Seven quantum particles joined as a network of 11 bonds: bounds from springs

Seven distinguishable particles of mass 1 move in the one-dimensional continuum at zero total momentum. They are bonded along 12, 15, 17, 23, 34, 36, 37, 45, 46, 47, 67, and H = Σpᵢ²/2mᵢ + Σ_bonds v(r), with ħ = 1. Bound the ground-state energy E for v = ln r and v = r.

Bounds are rounded outwards (lower ones down, upper ones up), and the constants in their formulas in the safe direction. Percentages come from the printed numbers.

If the kinetic energy is at least Σap², with each p conjugate to its bond, then E is at least the sum of the lowest levels e(a) of ap² + v. The naive split divides each particle's 1/2m equally among its bonds. Any springs kr²/2 on the bonds give a split that wastes nothing: if their ground state has ⟨r²⟩ = (1/2)D on a bond, then a = kD²/2 and p = Σₗ⟨rₗ·r⟩pₗ/⟨r²⟩ (optimized Hall–Post). In the tables D, a and e are rounded down in turn, and sums count each bond of a row. For k = 1 the normal modes' z = ω² solve (z² − 6z + 7)(z² − 7z + 9)(z² − 9z + 19) = 0, and are 1.59, 1.70, 3.38, 4.41, 5.30, 5.62, so Σω = ΣD ≈ 11.18.
bonds | naive a | D | a
12, 15 | 1/6 + 1/4 = 5/12 | 1.13492 | 0.64402
17 | 1/6 + 1/8 = 7/24 | 1.03195 | 0.53246
23, 45 | 1/4 + 1/8 = 3/8 | 1.11210 | 0.61838
34 | 1/8 + 1/8 = 1/4 | 0.92450 | 0.42735
36, 46 | 1/8 + 1/6 = 7/24 | 0.96630 | 0.46686
37, 47 | 1/8 + 1/8 = 1/4 | 0.91449 | 0.41814
67 | 1/6 + 1/8 = 7/24 | 0.96296 | 0.46364

For v = ln r, scaling gives e(a) ≥ −0.529838 + (ln a)/2. The best springs obey k ∝ 1/D, solved by iteration (0.05 s) and rounded.
bond | naive e | e at k = 1 | tuned k | D | a | e
12 (×2) | −0.9676 | −0.7499 | 0.71 | 1.32492 | 0.62317 | −0.7664
17 | −1.1460 | −0.8450 | 0.82 | 1.14271 | 0.53537 | −0.8423
23 (×2) | −1.0203 | −0.7702 | 0.74 | 1.27102 | 0.59773 | −0.7872
34 | −1.2230 | −0.9550 | 0.99 | 0.94987 | 0.44661 | −0.9329
36 (×2) | −1.1460 | −0.9108 | 0.94 | 0.99580 | 0.46606 | −0.9116
37 (×2) | −1.2230 | −0.9659 | 1 | 0.93759 | 0.43953 | −0.9409
67 | −1.1460 | −0.9142 | 0.95 | 0.98906 | 0.46466 | −0.9131
Summing over bonds gives E ≥ −12.2288 (naive), −9.5078 (k = 1) and −9.5005 (tuned k). Parabolas α + 4.54 kr²/2 that touch v lie above it, so envelope theory gives Σα + (1/2)Σω ≤ −12.9857 + 5.1635 × √4.54, and E ≤ −1.9836. A Gaussian with variances sD has ⟨H⟩ ≤ 1.2909/s + 5.5 ln s − 6.4989, so E ≤ −8.9706 at s = 0.235. Write it as exp(−ρ²/4s). Any function of this hyperradius ρ sees at most −0.86060∇² + 11 ln ρ − 15.386 in 6 dimensions, the operator that reproduces those terms, so E ≤ −9.1120.
Thus −9.5005 ≤ E ≤ −9.1120. Relative to ⟨T⟩ = 5.5, the three splits fall short by 57%, 7.2% and 7.1%, and the envelope misses by 130%. Tuning the springs closes 2% of the gap left at k = 1.

For v = r, scaling gives e(a) ≥ 1.01879 a^(1/3). The best springs obey k ∝ 1/√D, solved by iteration (0.05 s) and rounded.
bond | naive e | e at k = 1 | tuned k | D | a | e
12 (×2) | 0.7609 | 0.879801 | 0.88 | 1.20295 | 0.63671 | 0.876459
17 | 0.6756 | 0.825746 | 0.93 | 1.07179 | 0.53416 | 0.826624
23 (×2) | 0.7346 | 0.867966 | 0.89 | 1.17076 | 0.60995 | 0.864004
34 | 0.6417 | 0.767383 | 0.99 | 0.93659 | 0.43421 | 0.771468
36 (×2) | 0.6756 | 0.790339 | 0.97 | 0.98072 | 0.46647 | 0.790119
37 (×2) | 0.6417 | 0.761830 | 1 | 0.92476 | 0.42759 | 0.767527
67 | 0.6756 | 0.788518 | 0.97 | 0.97628 | 0.46226 | 0.787734
Summing over bonds gives E ≥ 7.6185 (naive), 8.981519 (k = 1) and 8.982044 (tuned k). Parabolas α + 1.67 kr²/2 that touch v lie above it, so envelope theory gives Σα + (1/2)Σω ≤ 3.5025 + 5.4122 × √1.67, and E ≤ 10.4967. A Gaussian with variances sD has ⟨H⟩ ≤ 1.3531/s + 8.9784 √s, so E ≤ 9.0298 at s = 0.45. Functions of its hyperradius see at most −0.90207∇² + 3.8207 ρ in 6 dimensions, so E ≤ 9.0148.
Thus 8.982044 ≤ E ≤ 9.0148. Relative to the best upper bound, the three splits fall short by 15%, 0.37% and 0.36%, and the envelope misses by 16%. Tuning the springs closes 2% of the gap left at k = 1.